Symmetry sectors of the t–J model on a triangle with a tail

The bonds ⟨ij⟩ are 1–2, 1–3, 2–3, 3–4. N electrons, at most one to a site, hop with amplitude −t and interact by Σ J(Sᵢ·Sⱼ − nᵢnⱼ/4). Enclose the lowest eigenvalue E₀, and find its symmetry, for
  (a) N = 2; t = 3 on 3–4 and −1 elsewhere; J = 2
  (b) N = 2; t = 3; J = 2

Bounds are rounded outwards (lower ones down, upper ones up), and the distance from E₀ to the levels of any other sector is rounded down.

(a) Label an empty site 0, and order the creation operators by site, ↑ before ↓. A symmetry relabels them, and reordering gives a sign. Take Sᶻ = 0, which every multiplet has. Split the 12 states by their signs under the site swap (1 2) and ↑ ↔ ↓. In a sector, the amplitudes of a few configurations fix the rest, and each row below gives Hψ at one of them.

Sector (+ +), on ↑0↓0, ↑00↓, 00↑↓: [[1, −3, 0], [−3, 1, 1], [0, 2, 0]]. Each diagonal entry, less the sizes of the rest of its row, gives the start of a Gershgorin disc: −2, −3, −2. So no level is below −3.

Sector (+ −), on ↑↓00, ↑0↓0, ↑00↓, 00↑↓: [[−2, 2, 0, 0], [1, −1, −3, 0], [0, −3, 1, 1], [0, 0, 2, −2]]. Gershgorin's discs start at −4, −5, −3, −4. So no level is below −5.

Sector (− +), on ↑↓00, ↑0↓0, ↑00↓: [[0, 2, 0], [1, −1, −3], [0, −3, −1]]. Gershgorin's discs start at −2, −5, −4. So no level is below −5.

Sector (− −), on ↑0↓0, ↑00↓: [[−3, −3], [−3, −1]]. Its characteristic polynomial is x² + 4x − 6. The lowest root is −2 − √10 ≈ −5.1623.

So E₀ = −2 − √10 ≈ −5.1623, in sector (− −). Every level of the other sectors is at least 0.16 higher. Under ↑ ↔ ↓, total spin S has the sign (−1)^(N/2 − S), and only S = 0 and 1 occur. The spin is 0.

(b) Split the 12 states by their signs under the site swap (1 2) and ↑ ↔ ↓.

Sector (+ +), on ↑0↓0, ↑00↓, 00↑↓: [[−3, −3, 0], [−3, −3, −3], [0, −6, 0]]. Gershgorin's discs start at −6, −9, −6. So no level is below −9.

Sector (+ −), on ↑↓00, ↑0↓0, ↑00↓, 00↑↓: [[−2, −6, 0, 0], [−3, −5, −3, 0], [0, −3, −3, −3], [0, 0, −6, −2]]. Its polynomial is x⁴ + 12x³ + 6x² − 160x + 60. At x = −9.55 − u, it is u⁴ + 26.2u³ + 209.415u² + 475.2455u + 1.30…, which has no zero for u ≥ 0, and at x = −9.54 it has the other sign, about −3.43. So the lowest root lies between −9.55 and −9.54.

Sector (− +), on ↑↓00, ↑0↓0, ↑00↓: [[0, −6, 0], [−3, 3, −3], [0, −3, 3]]. Gershgorin's discs start at −6, −3, 0. So no level is below −6.

Sector (− −), on ↑0↓0, ↑00↓: [[1, −3], [−3, 3]]. Gershgorin's discs start at −2, 0. So no level is below −2.

So −9.55 ≤ E₀ ≤ −9.54, in sector (+ −). Every level of the other sectors is at least 0.54 higher. The spin is 0.